Free energy of the spin-½ XYZ model on the bilayer Lieb lattice at T = 12

The infinite bilayer Lieb lattice has sites A to F in each cell (x,y). The bonds are A–B, A–C, A–C(−1,0), A–E, A–E(0,−1), B–D, B–D(−1,0), B–F, B–F(0,−1), C–D, E–F and their translates, where a bare letter means cell 0. Each site has Pauli matrices X, Y, Z, and H is the sum of −XᵢXⱼ + 2 YᵢYⱼ − 3 ZᵢZⱼ over bonds. Bound f = −T ln tr e^(−H/T) per site.

Bounds are rounded outwards (lower ones down, upper ones up). Gaps and their scale Δ come from the printed numbers, and Δ is rounded up.

Cover the lattice with copies of a tile of N sites. The product of their Gibbs states gives Nf ≤ −T ln tr e^(−H_tile/T) + ⟨cut bonds⟩ (Gibbs–Bogoliubov). For a lower bound, put bonds related by H's symmetries in one class, and divide each coupling in the tile by the share of its class that the tiles keep. H is then the mean of that tiling's symmetric images, and as f is concave in H, Nf is at least the scaled tile's free energy.

The tile 1 = A, 2 = B, 3 = C, 4 = D, 5 = E, 6 = F has the trace e^(2.18) + e^(1.95) + e^(1.55) + e^(1.23) + e^(1.12) + … ≈ 91.807, and the cut bonds average zero, so f ≤ −9.0393. Scaling 1–3, 2–4, 1–5, 2–6 by 2 makes the trace e^(3.43) + e^(3.16) + e^(2.69) + e^(2.41) + e^(1.70) + … ≈ 169.93, so f ≥ −10.2708.

Now order the sites by y, then x, then letter. Give each a shield, a few earlier sites, and let h be its bonds to earlier sites. By strong subadditivity, f is at least the mean over sites of ⟨h⟩ − T[S(site and shield) − S(shield)]. Each term alone is at least −T ln λmax(R), where R is e^(−h/T) traced over the site.
A has the earlier neighbours C(−1,0), E(0,−1), and R has eigenvalues 2.000, 2.162, 2.306, 2.392. Its shield then grows by D(−1,0), F(0,−1).
B has the earlier neighbours A, D(−1,0), F(0,−1), and R has eigenvalues 2.106 (×4), 2.341 (×2), 2.760 (×2). Its shield then grows by F(1,−1).
C has the earlier neighbour A, and R = 2.106. Its shield then grows by E(1,−1), B, F(1,−1).
D has the earlier neighbours C, B, and R has eigenvalues 2.000, 2.162, 2.306, 2.392. Its shield then grows by F(1,−1), E(1,−1).
E has the earlier neighbour A, and R = 2.106. Its shield then grows by B, E(−1,0), F(−1,0).
F has the earlier neighbours E, B, and R has eigenvalues 2.000, 2.162, 2.306, 2.392. Its shield then grows by F(−1,0), E(−1,0).
So −2 ln(2.392 × 2.760 × 2.106 × 2.392 × 2.106 × 2.392) gives f ≥ −10.25. The Markov entropy decomposition instead minimizes that mean over density matrices that agree wherever their images under H's symmetries overlap, with shields grown to k sites. Its gap to the best tiling's f ≤ −9.0393 is given relative to Δ = 1.17, the most that the best lower bound lets f lie below −T ln 2.
k | unknown averages | f ≥ | gap/Δ | time
1 | 30 | −9.8926 | 73% | 0.2 s
2 | 33 | −9.5612 | 45% | 0.1 s
3 | 150 | −9.5152 | 41% | 0.6 s
4 | 444 | −9.4804 | 38% | 2 s

These are some uncertified averages in the density matrices that attain those bounds.
average | k = 1 | k = 2 | k = 4
⟨XX⟩ on A, B | 0.116 | 0.126 | 0.112
⟨YY⟩ on A, B | −0.201 | −0.205 | −0.178
⟨ZZ⟩ on A, B | 0.402 | 0.377 | 0.310
⟨XX⟩ on A, C | 0.118 | 0.118 | 0.116
⟨YY⟩ on A, C | −0.199 | −0.185 | −0.178
⟨ZZ⟩ on A, C | 0.393 | 0.320 | 0.281
⟨XX⟩ on C, D | 0.117 | 0.124 | 0.118
⟨YY⟩ on C, D | −0.197 | −0.191 | −0.183
⟨ZZ⟩ on C, D | 0.395 | 0.311 | 0.286

With translations as the only lattice symmetry, k = 3 gives −9.6061. For comparison, the high-temperature series −T ln 2 − (77/6)T⁻¹ − 11T⁻² + (147/4)T⁻³ is no bound. It is set beside the bounds on f here.
T | k = 3 ≥ | tiles ≤ | series
48 | −33.545 | −33.444 | −33.543
24 | −17.198 | −16.987 | −17.187
12 | −9.516 | −9.039 | −9.442
6 | −6.719 | −5.612 | −6.433
3 | −6.424 | −4.591 | −6.218